Branching on symmetry in a 2-RDM bound: 8 electrons in 7 orbitals of malonaldehyde enol with its C3–C4 bond stretched to 2.20 Å

Malonaldehyde enol (C₃H₄O₂, SMILES O=C/C=C\O, with its heavy atoms numbered from the left), with its C3–C4 bond stretched from 1.34 to 2.20 Å. Bond lengths in Å: O1–C2 1.21; C2–C3 1.45; C3–H7 1.08. We keep 8 electrons in 7 localized RHF/6-31G* orbitals, and freeze the other 30. Filled in the mean field: 1 = σ(C3–H7), 2 = σ(C3–C4), 3 = π(O1–C2), 4 = π(C2–C3). Empty: 5 = σ*(C3–C4), 6 = π*(O1–C2–C3), 7 = σ*(C3–H7).

H = Σ h_pq E_pq + ½ Σ (pq|rs)(E_pq E_rs − δ_qr E_ps), where E_pq = a_p†a_q + b_p†b_q, and a and b annihilate up and down electrons. Our bounds are for this finite model, defined by these rounded integrals, with h_pq = h_qp, (pq|rs) = (qp|rs) = (rs|pq) and all others zero. Repulsion integrals under 10 were replaced by their mean field. All energies are in millihartree.
h11 = −3245, h22 = −2700, h33 = −2344, h44 = −2730, h55 = −2734, h66 = −2160, h77 = −2284, h12 = −55, h15 = −7, h17 = −294, h25 = −278, h27 = −24, h34 = −80, h36 = 81, h46 = −189, h57 = −81
(11|11) = 698, (11|22) = 288, (11|33) = 217, (11|44) = 431, (11|55) = 459, (11|66) = 292, (11|77) = 643, (22|22) = 590, (22|33) = 160, (22|44) = 313, (22|55) = 451, (22|66) = 214, (22|77) = 281, (33|33) = 625, (33|44) = 254, (33|55) = 216, (33|66) = 473, (33|77) = 213, (44|44) = 462, (44|55) = 446, (44|66) = 351, (44|77) = 412, (55|55) = 580, (55|66) = 305, (55|77) = 444, (66|66) = 513, (66|77) = 285, (77|77) = 647
(14|14) = 37, (15|15) = 40, (16|16) = 11, (17|17) = 154, (24|24) = 13, (25|25) = 110, (34|34) = 11, (36|36) = 120, (45|45) = 22, (46|46) = 67, (47|47) = 20, (57|57) = 29
(11|12) = −13, (11|15) = −21, (11|17) = 20, (11|25) = 91, (11|27) = 31, (11|36) = −30, (11|46) = 88, (11|57) = −10, (22|12) = 16, (22|15) = 31, (22|17) = 50, (22|25) = −87, (22|27) = −21, (22|36) = −27, (22|46) = 46, (22|57) = 21, (33|15) = −17, (33|17) = 12, (33|25) = 29, (33|36) = 112, (33|46) = −75, (33|57) = −12, (44|17) = 87, (44|25) = 77, (44|36) = −48, (44|46) = 61, (44|57) = −16, (55|12) = 15, (55|15) = 16, (55|17) = 112, (55|25) = 66, (55|36) = −38, (55|46) = 84, (66|15) = −15, (66|17) = 43, (66|25) = 50, (66|34) = 24, (66|36) = −23, (66|46) = −62, (66|57) = −18, (77|12) = −13, (77|15) = −15, (77|17) = −16, (77|25) = 87, (77|27) = 31, (77|36) = −28, (77|46) = 80, (77|57) = −11
(12|15) = 16, (12|17) = 17, (12|57) = 11, (14|16) = 20, (14|47) = 23, (14|67) = 14, (15|57) = 28, (16|47) = 13, (17|25) = 31, (17|27) = −10, (17|36) = −12, (17|46) = 31, (24|45) = 11, (25|27) = 14, (25|46) = 22, (34|36) = −29, (34|46) = −16, (45|56) = 11, (47|67) = 11

We want a narrow window on the energy E of the lowest singlet. Does symmetry help more than further positivity conditions? The variational 2-RDM (two-electron reduced density matrix) lower bound, or bootstrap, is a semidefinite program. Its unknowns are the one- and two-body moments (expectation values), and it minimizes ⟨H⟩ under conditions that the true state meets. The moments that it finds, the minimizer, need not be those of any state. They can be taken real, and averaged over spin rotations and the changes of orbitals' signs that leave H unchanged. We start with the sum rules ⟨N⟩ = 8, ⟨E_pq N⟩ = 8⟨E_pq⟩ and ⟨S²⟩ = 0, and with ⟨O†O⟩ ≥ 0 for every O that removes two electrons (the P condition), adds two (Q) or moves one (G). Our plan from the start is to branch on a symmetry. In the first step we compare that with some cheap conditions, and then we set a target for the gap. At each later step we try further conditions, going on to larger ones, up to a limit, if none gains much. We shortlist them by their results, and from that list keep the cheapest that meets the target, or else the cheapest that gains at least nine tenths as much as the best.

For orbital 1, say, α1 = a1†a1, β1 = b1†b1, α1′ = 1 − α1, n1 = E11, m1 = 2 − n1, S1 is its spin, and z1 and s1 project on zero and single occupation. A configuration lists the number of electrons in each orbital. The upper bound comes from a trial state, here the lowest singlet eigenvector, at −13184.223. Its main configurations, with their weights rounded down, are 2222000 95.4%, 2202020 1.3%, 2022200 0.85%, 0222002 0.68%, 2220020 0.43%, 2220200 0.19%. Numbers are computed in floating point unless they are called proved. Proved bounds are rounded outwards. Unproved energies and gains can be off by 1 in their last digit, as we round them so that they add up. Working uses the printed numbers, an expectation value given without working uses the unrounded moments, and a 0 may be a small number rounded.

Step 1. P, Q and G give −13190.299, which leaves a gap of 6.076. We show a few of the moments, rounded, in units of 10⁻⁴. We mostly pick ones that differ a lot from the trial state's, or that a test below depends on.
moment | meaning | trial state | minimizer
n5 | electrons in σ*(C3–C4) | 280 | 461
m1n5 | holes in σ(C3–H7) times electrons in σ*(C3–C4) | 44 | 205
m1n7 | holes in σ(C3–H7) times electrons in σ*(C3–H7) | 317 | 385
m3m4 | holes in π(O1–C2) times holes in π(C2–C3) | 5 | 253
n5n6 | electrons in σ*(C3–C4) times electrons in π*(O1–C2–C3) | 29 | 394
E64 | an electron from π(C2–C3) to π*(O1–C2–C3) | −250 | −326
E64² | a pair from π(C2–C3) to π*(O1–C2–C3) | −1318 | −1615
Against the trial state, the minimizer changes the terms of H that move no electrons by +10.20. Among the others, it saves most on moving an electron from π(C2–C3) to π*(O1–C2–C3) (−2.18), then a pair from π(C2–C3) to π*(O1–C2–C3) (−1.99), then a pair from σ(C3–H7) to σ*(C3–C4) (−1.62).
With K = n5 + n6 + n7 electrons excited, ⟨K(K − 1)⟩/⟨K⟩ would be 1 for double excitations alone. It is 1.03 in the trial state and 1.99 in the minimizer, whose excitations come in larger bunches.

To find the numbered tests, we scan thousands of simple inequalities at the minimizer, and pick a few that it breaks, favouring short ones with a large estimated gain.

(1) X = α5 + α7 − α1′ takes integer values, so X(X − 1) ≥ 0.
⟨½X(X − 1)⟩ = ⟨α1′ − α1′α5 − α1′α7 + α5α7⟩ = 106 − 51 − 101 + 25 = −21, which is impossible. The trial state gives 2.3.

Erdahl's T1 condition is ⟨O†O + OO†⟩ ≥ 0 for any sum O of products of three annihilators. The three-body terms cancel. T2 is like T1, but for products of a creator followed by two annihilators. Braces limit O to some orbitals. Three sets in braces give the orbitals for each of O's three factors. Doublet or quartet limits O to that spin. We can ask that a few orbitals have a positive reduced density matrix, with only the electron numbers and spins that the other orbitals can complete. Its higher moments are new unknowns, shared with any other condition on those orbitals.
A condition's cost is its number of Lagrange multipliers: one for an equation or inequality, and r(r + 1)/2 for each spin block with r rows, which makes 3724 for P, Q and G. Its least eigenvalue is that of its matrix at the current minimizer, in the moments' units, with a row for each distinct product of operators. Its gain is the rise in the bound when we add it and solve again. A density matrix has a row for each allowed state. Higher moments are chosen to make the least eigenvalue as large as possible, even where kept conditions share them.
To search for good orbitals for a type of condition, we estimate the gains of many choices, solve with up to three of the most promising, and list the best. Other candidates may just take the orbitals of a numbered test. In all we solve with 10 conditions, and list 5.
condition | cost | least eigenvalue | gain
density matrix of {1,5,7} | 105 | −1.7 | 1.177
T2 on {1,4,6,7}†{3,6}{3,4,6} | 606 | −28 | 0.562
quartet T1 | 630 | −24 | 0.564
T1 on {1,3,4,6,7} | 875 | −42 | 1.743
density matrix of {1,2,5,7} | 902 | −1.0 | 1.894

Now consider symmetry. Every term of H changes the number of electrons in {3,4,6} by an even amount, so an eigenstate can be taken to have a definite parity there, which is that of the number of singly occupied orbitals.
{3,4,6} is even in the trial state, which requires four inequalities. The minimizer does worst on −s3 + s4 + s6 ≥ 0, with ⟨−s3 + s4 + s6⟩ = −51 + 42 + 36 = 27, which passes this test.

We can add the density matrix of such a set with both parities, or branch: solve once with only its even states and once with only its odd ones, and take the lower of the two bounds.
orbitals | both parities | even | odd | gain
{3,4,6} | −13188.671 | −13188.584 | −13065.238 | 1.715
As planned, we branch on {3,4,6}, which gains less than the best of the conditions above, even though we put a low cap on their cost. The density matrix with both parities already gives 1.628 of that gain. Adding all of T1 instead would gain 4.362 at a cost of 6958. The odd branch is already above the trial state, so only the even one needs more work, and its gap is 4.361. We set a target of 0.5. From now on, a density matrix keeps only the states that can occur in that branch.

Step 2.
moment | meaning | trial state | minimizer
z1 | σ(C3–H7) empty | 79 | 97
m4n5 | holes in π(C2–C3) times electrons in σ*(C3–C4) | 108 | 364
n5n6 | electrons in σ*(C3–C4) times electrons in π*(O1–C2–C3) | 29 | 274
S1·S6 | spin correlation of σ(C3–H7) and π*(O1–C2–C3) | 3 | 11
E51² | a pair from σ(C3–H7) to σ*(C3–C4) | −496 | −886
⟨K(K − 1)⟩/⟨K⟩ is 1.77, against 1.03 in the trial state.

The negative eigenvalues of the whole T1 matrix, over spin orbitals, add up to −1068 in those units, with most weight on products of the orbitals 157 (18%), 455 (7%), 457 (6%) and 137 (6%). Those of T2 add up to −6251, led by 2†17 (4%), 5†36 (3%), 4†17 (3%) and 4†26 (2%).

(2) W = S1·S7 − S1·S6 vanishes unless σ(C3–H7) has an unpaired electron. If only orbital 7 has one too, W ≥ −¾, and if only 6 has, W ≥ −¼. If both have, W is 0 in the quartet and ±½√3 in the doublets. So, rounding down, W ≥ −⅞ s1.
⟨⅞ s1 + S1·S7 − S1·S6⟩ = ⅞(13) + (−11) − 11 ≈ −10.6, which is impossible. The trial state gives 7.5.

(3) The spin of π*(O1–C2–C3) can couple to σ(C3–H7) only while that holds one electron, and S1·S6 is −¾ in a singlet and ¼ in a triplet. So S1·S6 ≤ ¼ s1.
⟨¼ s1 − S1·S6⟩ = ¼(13) − 11 = −7.75, which is impossible. The trial state gives 4.2. Mixing in 7.75/11.95 ≈ 65% of the trial state would repair it, so alone it can close at most that much of the gap.

We solve with 12 conditions, and list 8.
condition | cost | least eigenvalue | gain
(3) alone | 1 | – | 0.053
density matrix of {1,6,7} | 105 | −1.1 | 0.172
(2) for every choice of orbitals | 210 | – | 0.074
T2 on {1,4,6}†{1,4}{1,7} | 276 | −29 | 0.933
density matrices of {1,2,7}, {1,4,7}, {1,5,7} and {1,6,7} | 420 | −3.2 | 1.561
T2 on {1,2,7} | 423 | −31 | 0.515
density matrix of {1,2,5,7} | 462 | −2.6 | 1.692
T1 on {1,2,4,5,7} | 875 | −35 | 1.606
We keep the density matrices of {1,2,7}, {1,4,7}, {1,5,7} and {1,6,7}, and the gap falls to 2.800.

Step 3.
moment | meaning | trial state | minimizer
z4 | π(C2–C3) empty | 68 | 95
m4n5 | holes in π(C2–C3) times electrons in σ*(C3–C4) | 108 | 301
n5n6 | electrons in σ*(C3–C4) times electrons in π*(O1–C2–C3) | 29 | 197
E64² | a pair from π(C2–C3) to π*(O1–C2–C3) | −1318 | −1452
E41E76 | electrons from σ(C3–H7) to π(C2–C3) and from π*(O1–C2–C3) to σ*(C3–H7) | −122 | −181
⟨K(K − 1)⟩/⟨K⟩ is 1.58, against 1.03 in the trial state.

The negative eigenvalues of T1 add up to −749, led by 147 (9%), 157 (9%), 457 (9%) and 456 (8%). Those of T2 add up to −4581, led by 2†45 (3%), 3†45 (3%), 4†26 (3%) and 4†23 (2%).

(4) This tests the amplitude for moving two electrons from σ(C3–H7) and π*(O1–C2–C3) to π(C2–C3) and σ*(C3–H7) with the T2 operators u = b1†a1a7, v = b4†a1a6 and w = b4†a4a7, writing (u,v) for ⟨u†v + vu†⟩.
(u,u) = ⟨α1β1′α7 + α1′β1α7′⟩ = ⟨α1′ − α1′β1′ − α1′α7 + β1′α7⟩ = 103 − 91 − 94 + 85 = 3
(v,v) = ⟨α1β4′α6 + α1′β4α6′⟩ = ⟨α1′ − α1′β4′ − α1′α6 + β4′α6⟩ = 103 − 21 − 17 + 65 = 130
(w,w) = ⟨α4β4′α7 + α4′β4α7′⟩ = ⟨α4′ − α4′β4′ − α4′α7 + β4′α7⟩ = 110 − 95 − 22 + 25 = 18
(u,v) = ⟨−a7†b4†b1a6⟩ = 40
(u,w) = ⟨−a1†b4†b1a4⟩ = −5
(v,w) = ⟨a4†a7†a6a1⟩ = −50
For O = 2u − v − w, (O,O) = 4(3) + 130 + 18 − 4(40) − 4(−5) + 2(−50) = −80, which is impossible. The trial state gives 27.3. So alone it can close at most 80/107.3 ≈ 75% of the gap.

(5) The spin of σ*(C3–C4) can couple to π(C2–C3) only while that holds one electron. So S4·S5 ≤ ¼ s4.
⟨¼ s4 − S4·S5⟩ = ¼(30) − 14 = −6.5, which is impossible. The trial state gives 8.3. So alone it can close at most 6.5/14.8 ≈ 44% of the gap.

T2′ extends T2 by letting each of its two squares add its own single annihilators, on any of the same orbitals, to O. A triangle inequality says that the probabilities of an occupation pattern on three spin orbitals and of its opposite have a nonnegative sum.
We solve with 13 conditions, and list 8.
condition | cost | least eigenvalue | gain
(5) alone | 1 | – | 0.014
(4) alone | 1 | – | 0.412
(5) for every choice of orbitals | 42 | – | 0.014
T2′ on {3,4,6}†{6}{2,5} | 274 | −12 | 0.106
T2 on {2,4,6}†{4,6}{2,5,6} | 681 | −37 | 0.319
all triangle inequalities | 728 | 0.25 | 0.000
density matrix of {1,4,6,7} | 861 | −0.71 | 1.107
T1 on {1,4,5,6,7} | 875 | −19 | 0.457
We keep the density matrix of {1,4,6,7}, and the gap falls to 1.693.

Step 4.
moment | meaning | trial state | minimizer
z4 | π(C2–C3) empty | 68 | 79
m2n6 | holes in σ(C3–C4) times electrons in π*(O1–C2–C3) | 27 | 177
n5n6 | electrons in σ*(C3–C4) times electrons in π*(O1–C2–C3) | 29 | 198
E64² | a pair from π(C2–C3) to π*(O1–C2–C3) | −1318 | −1414
E54E42 | electrons from π(C2–C3) to σ*(C3–C4) and from σ(C3–C4) to π(C2–C3) | 8 | −11
Against the trial state, the minimizer changes the terms of H that move no electrons by +3.61. Among the others, it saves most on moving a pair from π(C2–C3) to π*(O1–C2–C3) (−0.64), then a pair from σ(C3–C4) to σ*(C3–C4) (−0.60), then an electron from σ*(C3–C4) to σ*(C3–H7) (−0.45).
⟨K(K − 1)⟩/⟨K⟩ is 1.49, against 1.03 in the trial state.

The negative eigenvalues of T1 add up to −496, led by 455 (11%), 367 (9%), 456 (7%) and 147 (7%). Those of T2 add up to −3326, led by 2†45 (5%), 3†45 (4%), 4†26 (4%) and 4†23 (3%).

(6) This tests the amplitude for moving two electrons from π(C2–C3) and σ*(C3–C4) to σ(C3–C4) and π*(O1–C2–C3) with the T2 operators u = b2†a2a5, v = b4†a2a4, w = b1†a1a2 and x = b6†a4a5.
(u,u) = ⟨α2β2′α5 + α2′β2α5′⟩ = ⟨α2′ − α2′β2′ − α2′α5 + β2′α5⟩ = 127 − 105 − 123 + 104 = 3
(v,v) = ⟨α2α4β4′ + α2′α4′β4⟩ = ⟨β4′ + α2′α4′ − α2′β4′ − α4′β4′⟩ = 100 + 37 − 46 − 79 = 12
(w,w) = ⟨α1β1′α2 + α1′β1α2′⟩ = ⟨β1′ − α1′β1′ + α1′α2′ − β1′α2′⟩ = 101 − 84 + 8 − 11 = 14
(x,x) = ⟨α4α5β6′ + α4′α5′β6⟩ = ⟨α5 − α4′α5 + α4′β6 − α5β6⟩ = 157 − 61 + 61 − 55 = 102
(u,v) = ⟨−a5†b4†b2a4⟩ = 6
(u,w) = ⟨a5†b1†b2a1⟩ = −5
(u,x) = ⟨−a2†b6†b2a4⟩ = −9
(v,w) = ⟨a1†b4†b1a4⟩ = 7
(v,x) = ⟨a2†b6†b4a5⟩ = 31
(w,x) = 0
For O = 3u − 3v + 2w + x, (O,O) = 9(3) + 9(12) + 4(14) + 102 − 18(6) + 12(−5) + 6(−9) − 12(7) − 6(31) + 4(0) = −199, which is impossible. The trial state gives 110. So alone it can close at most 199/309 ≈ 64% of the gap.

We solve with 27 conditions, and list 12. From a long list like this one we also drop some at random, but never the best of all.
condition | cost | least eigenvalue | gain
(6) alone | 1 | – | 0.075
(6) with any coefficients | 10 | −9.8 | 0.078
density matrices of {2,3,4} and {2,4,6} | 210 | −2.9 | 0.214
T1 on {2,4,5,6} | 220 | −28 | 0.162
T2 on {2,4,6} | 423 | −23 | 0.137
all triangle inequalities | 728 | −2.3 | 0.004
T1 on {1,4,5,6,7} | 875 | −5.5 | 0.103
T1 on {1,2,4,5,6} | 875 | −33 | 0.346
density matrices of {2,3,4,6} and {2,4,5,6} | 1120 | −2.3 | 0.461
T2 on {2,4,5,6}†{2,4,6}{2,4,5,6} | 2130 | −40 | 0.288
T1 on {1,2,4,5,6,7} | 2695 | −36 | 0.659
T2′ on {2,4,6}†{2,4,6}{1,2,3,4,5,6} | 5037 | −45 | 0.296
We keep T1 on {1,2,4,5,6,7}, and the gap falls to 1.034.

Step 5.
moment | meaning | trial state | minimizer
n5 | electrons in σ*(C3–C4) | 280 | 309
m4n5 | holes in π(C2–C3) times electrons in σ*(C3–C4) | 108 | 170
n5n6 | electrons in σ*(C3–C4) times electrons in π*(O1–C2–C3) | 29 | 85
E64 | an electron from π(C2–C3) to π*(O1–C2–C3) | −250 | −273
E64² | a pair from π(C2–C3) to π*(O1–C2–C3) | −1318 | −1368
⟨K(K − 1)⟩/⟨K⟩ is 1.19, against 1.03 in the trial state.

The negative eigenvalues of T2 add up to −890, led by 1†36 (5%), 3†45 (4%), 4†36 (3%) and 4†23 (2%).

We solve with 7 conditions, and list 4.
condition | cost | least eigenvalue | gain
T2 on {1,2,5} | 423 | −0.20 | 0.001
density matrix of {1,2,5,7} | 462 | −0.29 | 0.192
density matrices of {2,3,4,6} and {2,4,5,6} | 1120 | −0.32 | 0.154
density matrices of {1,2,5,7} and {2,4,5,6} | 1323 | −0.29 | 0.400
We keep the density matrices of {1,2,5,7} and {2,4,5,6}, and the gap falls to 0.634.

Step 6.
moment | meaning | trial state | minimizer
n5 | electrons in σ*(C3–C4) | 280 | 292
m3n7 | holes in π(O1–C2) times electrons in σ*(C3–H7) | 8 | 24
n6n7 | electrons in π*(O1–C2–C3) times electrons in σ*(C3–H7) | 25 | 38
E52² | a pair from σ(C3–C4) to σ*(C3–C4) | −1863 | −1888
E63² | a pair from π(O1–C2) to π*(O1–C2–C3) | −2349 | −2367

The negative eigenvalues of T1 add up to −58, led by 367 (16%), 466 (13%), 366 (10%) and 356 (9%). Those of T2 add up to −300, led by 1†36 (8%), 3†36 (5%), 4†36 (4%) and 6†17 (4%).

We solve with 18 conditions, and list 11.
condition | cost | least eigenvalue | gain
T2 on {1,2,3} | 423 | 8.1 | 0.000
density matrix of {1,2,5,7} | 462 | 0 | 0.000
density matrix of {1,3,6,7} | 861 | −0.07 | 0.022
T1 on {1,3,4,6,7} | 875 | −1.7 | 0.028
T2′ on {1,2,3,4,6}†{3,6}{3,4,5,6,7} | 5095 | −4.4 | 0.036
all of T1 | 6958 | −7.0 | 0.075
quartet T2 on {1,3,4,5,6,7}†{1,3,4,5,6,7}{2,3,4,5,6,7} | 8001 | −4.4 | 0.041
T2 on {2,3,4,5,6} | 9150 | −2.3 | 0.023
T2′ on {1,2,3,4,5,6}†{4,6,7}{3,4,5,6} | 10530 | −3.3 | 0.103
T2 on {1,2,4,5,6,7} | 27531 | −2.9 | 0.111
T2 on {1,2,3,4,5,6,7}†{2,4,6,7}{1,2,3,4,5,6,7} | 47341 | −6.0 | 0.209
The last addition has cut the gain of the density matrix of {1,2,5,7} from 0.192 to 0.000. We keep T2 on {1,2,3,4,5,6,7}†{2,4,6,7}{1,2,3,4,5,6,7}, and the gap falls to 0.425.

That meets the target. Without branching, the same additions and the density matrix of {3,4,6} with both parities would leave 0.445. For comparison, the even branch would leave 1.299 with all of T1 at a cost of 6958, or 0.075 with all of T2′ at a cost of 74781.

For the conditions that we kept, the Lagrange multipliers write H as a constant plus terms with nonnegative expectation values (a sum-of-squares certificate, too long to print). Rounding them and the trial state, checking in exact arithmetic and rounding the result outwards proves that the odd branch is at least −13065.238, and that −13184.649 ≤ E ≤ −13184.222.
Evaluating the certificate in the trial state shows where the remaining gap is, rounded so as to add up: 0.005 in P, 0.024 in Q, 0.189 in G, 0.016 in the density matrix of {3,4,6}, 0.007 in the density matrices of {1,2,7}, {1,4,7}, {1,5,7} and {1,6,7}, 0.011 in the density matrix of {1,4,6,7}, 0.013 in T1 on {1,2,4,5,6,7}, 0.034 in the density matrices of {1,2,5,7} and {2,4,5,6} and 0.126 in T2 on {1,2,3,4,5,6,7}†{2,4,6,7}{1,2,3,4,5,6,7}.